Moment hierarchy for the transverse-field Ising antiferromagnet on the trillium lattice, h = 2

Spins 1/2 with Pauli matrices X, Y, Z sit on the infinite trillium lattice (a chiral cubic net with three triangles at each site). Its 3D cell has four sites (A1 to A4), and A2(0,0,−1) is A2 shifted by (0,0,−1) cells. Each cell's twelve bonds are equivalent, with J = 1: A1–A2, A1–A2(0,0,−1), A1–A3, A1–A3(0,1,0), A1–A4, A1–A4(1,0,0), A2–A3, A2–A3(1,0,0), A2–A4(1,0,1), A2–A4(1,−1,1), A3–A4(0,−1,0), A3–A4(0,−1,1).
H = Σ J ZᵢZⱼ − h Σ Xᵢ counts each bond once, with h = 2. Bound the ground-state energy per site, e.

Bounds and proved ranges are rounded outwards (lower ends down, upper ends up). Gaps and percentages come from the printed numbers.

Let z be the mean of ⟨ZZ⟩ over the bonds and x that of ⟨X⟩ over the sites. Then e = 3z − 2x. Squares give a first bound. Products are symmetrized, so that anticommuting strings cancel, and a string outside H is bounded by ±1.
Call A1 site 0 and A2, A3, A4, A2(0,0,−1), A3(0,1,0), A4(1,0,0) sites 1 to 6, with T₁ = Z₀Z₁+Z₀Z₂+Z₀Z₃+Z₀Z₄+Z₀Z₅+Z₀Z₆ and T₂ = X₀. For V = −1.55 − 0.23 T₁ + T₂,
  0 ≤ V² = 2.4025 + 0.713 T₁ − 3.1 T₂ + 0.0529 T₁² − 0.46 T₁T₂ + T₂².
On average T₁ = 6z, T₂ = x, T₁² ≤ 30 + 6z, T₁T₂ = 0 and T₂² = 1, so 4.5954 z − 3.1 x ≥ −4.9895.
Multiplying by 20/31 gives e ≥ −3.21904 + R, with the remainder R = 0.03523 z (rounded away from zero). Since z ≥ −1, R ≥ −0.03523. So e ≥ −3.2543.

Any state bounds e from above. These repeat a unit along the given cell vectors, perhaps with commuting or disjoint gates on top, so that interval arithmetic can evaluate them on the infinite lattice.
optimized unit | repeated by | e ≤
twelve unentangled spins | (1,0,0) (0,1,0) (0,0,3) | −2.1111
twelve spins with 36 commuting gates exp(−iθSᶻSᶻ), one a bond, in local axes | (1,0,0) (0,1,0) (0,0,3) | −2.2686
one 16-site cluster | (1,1,0) (1,0,−2) (1,−1,0) | −2.1823
one 16-site cluster joined by four 4-site gates | (1,0,1) (1,0,−1) (0,2,0) | −2.2554

The matrix ⟨P†Q⟩ over any list of operators is positive semidefinite in every state. A ground state averaged over symmetries keeps its energy, so entries can be equated under translations and 24 point operations, and many vanish or coincide by spin symmetries and time reversal. Optimizing over the remaining entries, or moments, is a semidefinite program, whose dual certificate is verified in interval arithmetic. The list is centred on A1, with 1 included, and reach is the sum of an operator's sites' distances from the centre, in bonds. For example, with A1, A2, A3, A4 as sites 0 to 3, the matrix's real part includes
P \ Q | Z₀ | Z₁ | Z₂ | Z₃ | iY₀
Z₀ | 1 | z | z | z | x
Z₁ | z | 1 | z | ⟨Z₁Z₃⟩ | 0
Z₂ | z | z | 1 | ⟨Z₂Z₃⟩ | 0
Z₃ | z | ⟨Z₁Z₃⟩ | ⟨Z₂Z₃⟩ | 1 | 0
iY₀ | x | 0 | 0 | 0 | 1

rung | operators added (how many) | moments | e ≥ | relative gap to −2.2686 | uncertified z, x | seconds
1 | X, Y, Z to reach 1 (21); H's own bond strings to reach 1 (6) | 18 | −2.4308 | 7.1% | −0.28, 0.79 | <0.1
2 | X, Y, Z to reach 3 (237); H's own bond strings to reach 5 (126) | 542 | −2.3463 | 3.4% | −0.24, 0.81 | 1
3 | other Pauli strings on bonds to reach 2 (72) | 1115 | −2.3187 | 2.2% | −0.21, 0.85 | 2
4 | X, Y, Z to reach 4 (495); H's own bond strings to reach 6 (168); other Pauli strings on bonds to reach 3 (264) | 3147 | −2.3112 | 1.9% | −0.20, 0.86 | 31

Starting from rung 3's −2.3187, each group of operators is either dropped or extended by one shell, and the extensions' gains were used to choose rung 4:
operators | e ≥ if dropped | next reach (how many) | moments | e ≥ if extended
X, Y, Z | −2.3887 | 4 (495) | 1724 | −2.3164
H's own bond strings | −2.3226 | 6 (168) | 1301 | −2.3186
other Pauli strings on bonds | −2.3463 | 3 (264) | 2179 | −2.3131
Dropping X, Y, Z costs most, 0.07 or 140% of that rung's gap. Of the extensions that were run, that of other Pauli strings on bonds gains most, 0.0056 or 11% of that rung's gap.

Rung 4 raises the −3.2543 worked out above to −2.3112, with a separate certificate that isn't printed. So −2.3112 ≤ e ≤ −2.2686, which is 0.1575 to 0.2001 below the unentangled state's −2.1111. Diagonalizing 16 sites with periods (1,0,1) (1,0,−1) (0,2,0) gives an uncertified −2.2820. Minimizing and maximizing a mean under rung 3 and e ≤ −2.2686 bounds it too.
symmetry-averaged mean | rung 4, uncertified | best trial state | proved range
z | −0.198 | −0.148 | −0.280 to −0.124
x | 0.859 | 0.912 | 0.715 to 0.948
ZZ on A1–A2(−1,0,0) (2 steps) | 0.022 | not run | −0.045 to 0.088
ZZ on A1–A1(1,0,0) (2 steps) | 0.073 | not run | −0.060 to 0.296
ZZ on A1–A2(1,0,0) (3 steps) | −0.051 | not run | −0.266 to 0.070
ZZ on A1–A1(1,1,0) (3 steps) | 0.016 | not run | −0.158 to 0.266
ZZ on A1–A2(−1,0,1) (4 steps) | 0.020 | not run | not run

At other values of h, rung 3 and a state with commuting gates, its repeating unit and angles chosen afresh for each row, give these bounds, beside the rung's uncertified means:
h | e ≥ | e ≤ | relative gap | z | x | ZZ on A1–A2(−1,0,0)
0.5 | −1.2580 | −1.2056 | 4.3% | −0.33 | 0.56 | 0.02
1 | −1.5625 | −1.4838 | 5.3% | −0.30 | 0.66 | 0.03
1.5 | −1.9156 | −1.8345 | 4.4% | −0.26 | 0.76 | 0.03
2.5 | −2.7587 | −2.7304 | 1.0% | −0.17 | 0.90 | 0.02
3 | −3.2190 | −3.2012 | 0.56% | −0.14 | 0.93 | 0.02
4 | −4.1686 | −4.1601 | 0.20% | −0.11 | 0.96 | 0.01